Bose–Hubbard model on the plane of coupled ladders at fixed chemical potential: moment bootstrap

Each site of the infinite plane of coupled ladders (a square lattice whose horizontal bonds are, column by column, rungs and links) holds any number of bosons, n = b†b. A site has 2 leg bonds, 1 rung bond and 1 link bond.
H = −Σ_leg (b_i†b_j + h.c.) − ¼ Σ_rung (b_i†b_j + h.c.) − ¼ Σ_link (b_i†b_j + h.c.) + 2 Σ n_i(n_i − 1) − (3/2) Σ n_i.
Bound e, the lowest energy per site over all particle numbers.

Bounds and proved ranges are rounded outwards (lower ends down, upper ends up). Gaps come from the rounded bounds.

For a first lower bound, dropping (b_i − b_j)†(b_i − b_j) ≥ 0 from every bond leaves 2n(n − 1) − 4n on each site. For n = 0, 1, 2, … this convex function starts 0, −4, −4, 0, so e ≥ −4.

Trial states give the upper bounds −2.825 from a mean-field product with ⟨n⟩ = 1.29 and |⟨b⟩| = 1.04; −2.890 from a product of clusters of 4 sites.

The bootstrap works with the moments of a large periodic lattice's ground state, which stays a ground state when averaged over the space group, complex conjugation and the global phase. Let 1 be a neighbour of site 0 across a leg bond, 2 be a neighbour across a rung bond and 3 be a neighbour across a link bond, and average over the choices. Then
e = −(3/2)⟨n⟩ + 2⟨b†²b²⟩ − 2⟨b₀†b₁⟩ − ¼⟨b₀†b₂⟩ − ¼⟨b₀†b₃⟩.
Minimizing this under constraints that the ground state obeys gives a lower bound. For any operators O, the matrix ⟨O†O′⟩ is positive (positivity), and ⟨[H, O]⟩ = 0 (stationarity). As no O can lower the energy, the matrix G(O, O′) = ½⟨O†[H, O′] + O′†[H, O]⟩ is positive too (stability). For example,
G(b, b) = (3/2)⟨n⟩ − 4⟨b†²b²⟩ + 2⟨b₀†b₁⟩ + ¼⟨b₀†b₂⟩ + ¼⟨b₀†b₃⟩
G(b†, b†) = −3/2 + (13/2)⟨n⟩ + 4⟨b†²b²⟩ − 2⟨b₀†b₁⟩ − ¼⟨b₀†b₂⟩ − ¼⟨b₀†b₃⟩
G(n, n) = 2⟨b₀†b₁⟩ + ¼⟨b₀†b₂⟩ + ¼⟨b₀†b₃⟩
G(b², b²) = −⟨b†²b²⟩ − 8⟨b†³b³⟩ + 4⟨b₀†²b₀b₁⟩ + ½⟨b₀†²b₀b₂⟩ + ½⟨b₀†²b₀b₃⟩
G(b†b², b†b²) = −(5/2)⟨b†²b²⟩ − (21/2)⟨b†³b³⟩ − 4⟨b†⁴b⁴⟩ + 4⟨b₀†²b₀b₁⟩ + ½⟨b₀†²b₀b₂⟩ + ½⟨b₀†²b₀b₃⟩ + 2⟨b₀†³b₀²b₁⟩ + ¼⟨b₀†³b₀²b₂⟩ + ¼⟨b₀†³b₀²b₃⟩
G(b†², b†²) = 2 + 52⟨n⟩ + 49⟨b†²b²⟩ + 8⟨b†³b³⟩ − 8⟨b₀†b₁⟩ − ⟨b₀†b₂⟩ − ⟨b₀†b₃⟩ − 4⟨b₀†²b₀b₁⟩ − ½⟨b₀†²b₀b₂⟩ − ½⟨b₀†²b₀b₃⟩
G(b, b†b²) = −(5/2)⟨b†²b²⟩ − 4⟨b†³b³⟩ + 2⟨b₀†²b₀b₁⟩ + ¼⟨b₀†²b₀b₂⟩ + ¼⟨b₀†²b₀b₃⟩

The first rung is positivity for the operators 1, b₀², b₀³, and b, b† and n on site 0 and its 4 neighbours. Later rungs add stationarity and stability, which grow with the moments in use, and these groups of operators with their adjoints (not counting any that the first rung has):
hops (8 operators): b_i†b_j, n_j on bonds at site 0
far (40 operators): b within three steps
two-step (28 operators): b_i†b_k for two-step paths that contain site 0
cubics (42 operators): b_i, n_i b_i, n_i b_j, b_i†b_j² on the hops' bonds
pairs (17 operators): b_i², b_i b_j there
quartics (25 operators): b_i†²b_i², b_i†²b_i b_j, n_i n_j there
integers: ⟨O†(n₀ − m)(n₀ − m − 1)O′⟩ is positive, for m = 0…3 and O of degree 2 or less
Each dual certificate is checked in interval arithmetic. Its residual is controlled by a priori bounds ⟨b†ᵏbᵏ⟩ ≤ 2.0, 2.0, 1.8, 2.0, … for k = 1, 2, …, which follow from G(bᵏ, bᵏ) ≥ 0.

Each row keeps the earlier constraints. Where there was a choice, the first column shows the gap that each candidate would leave, and the best was taken. Gaps to −2.890 are relative to the size of the best trial state's hopping energy, which is 2.76.
gap if added | added | moments | largest matrix | e ≥ | gap | seconds (other candidates excluded)
– | first rung | 17 | 6 | −4.501 | 58% | 0.03
– | stationarity and stability | 31 | 6 | −4.501 | 58% | 0.04
hops 13%, far 58%, two-step 31%, cubics 18%, pairs 58%, quartics 44%, integers 40% | hops | 165 | 14 | −3.260 | 13% | 0.08
far 13%, two-step 10%, cubics 8.8%, pairs 10%, quartics 7.9%, integers 13% | quartics | 379 | 39 | −3.107 | 7.9% | 0.2
far 7.9%, two-step 5.5%, cubics 7.2%, pairs 7.9%, integers 7.6% | two-step | 821 | 67 | −3.042 | 5.5% | 1
far 5.3%, cubics 5.0%, pairs 5.4%, integers 5.5% | cubics | 1274 | 67 | −3.029 | 5.0% | 4
far 3.8%, pairs 5.0%, integers 5.0% | far | 2023 | 67 | −2.995 | 3.8% | 12
pairs 3.8%, integers 3.8% | integers | 2055 | 67 | −2.994 | 3.8% | 13
– | pairs | 2055 | 67 | −2.994 | 3.8% | 14
The last rung has 244 stationarity equations. Its gap is 8.8%* without quartics, 7.6% without stability, 5.1% without cubics, 5.1% without hops, 5.0% without far, 4.9% without two-step, 3.9% without stationarity and still 3.8% without integers or without pairs. An asterisk means that the solver stalled short of the optimum, and the entry is the best that was certified with those constraints or some of them.

Some optimal moments of the first and last rungs follow. They are uncertified, and quantities at an optimum use their unrounded values. Extremizing a moment on the last rung, with the energy held below the best trial state's, proves a range for it. A dash marks a first-rung moment that isn't in e, or a range that wasn't calculated.
moment | first rung | last rung | proved range
⟨n⟩ | 1.50 | 1.31 | 1.19 to 1.42
⟨b†²b²⟩ | 0.75 | 0.89 | 0.66 to 1.09
⟨b₀†b₁⟩ | 1.50 | 1.14 | 0.99 to 1.24
⟨b₀†b₂⟩ | 1.500 | 1.056 | –
⟨b₀†b₃⟩ | 1.500 | 1.056 | –
⟨n₀n₁⟩ | – | 1.592 | –
⟨b†³b³⟩ | – | 0.271 | –
At the last optimum, G(b, b†b²)² ≤ G(b, b) G(b†b², b†b²) reads 0.619² ≤ 1.21 × 1.28. The density is strictly between 1 and 2, which excludes a Mott insulator of integer filling. In all, −2.994 ≤ e ≤ −2.890. Fitted to the last rung's moments, the operator A ≈ b₀ + 0.74n₀b₀ − 0.63 Σ_leg b_j − 0.14 Σ_rung b_j − 0.14 Σ_link b_j + 0.071n₀ Σ_leg b_j + 0.012n₀ Σ_rung b_j + 0.012n₀ Σ_link b_j − 0.14 Σ_leg n_j b_j − 0.052 Σ_rung n_j b_j − 0.052 Σ_link n_j b_j has ⟨A†A⟩ = 0.0037 before rounding, against 1.3 for its first term alone, so its square is a nearly tight constraint.

With stationarity, stability, hops, quartics and two-step added, at other chemical potentials:
coefficient of Σ n | e ≥ | trial state's e | ⟨n⟩
1/2 | −0.96 | −0.82 | 0.52 to 0.93
−1/2 | −1.87 | −1.72 | 0.76 to 1.20
−5/2 | −4.49 | −4.32 | 1.30 to 1.73
−7/2 | −6.21 | −6.01 | 1.56 to 1.99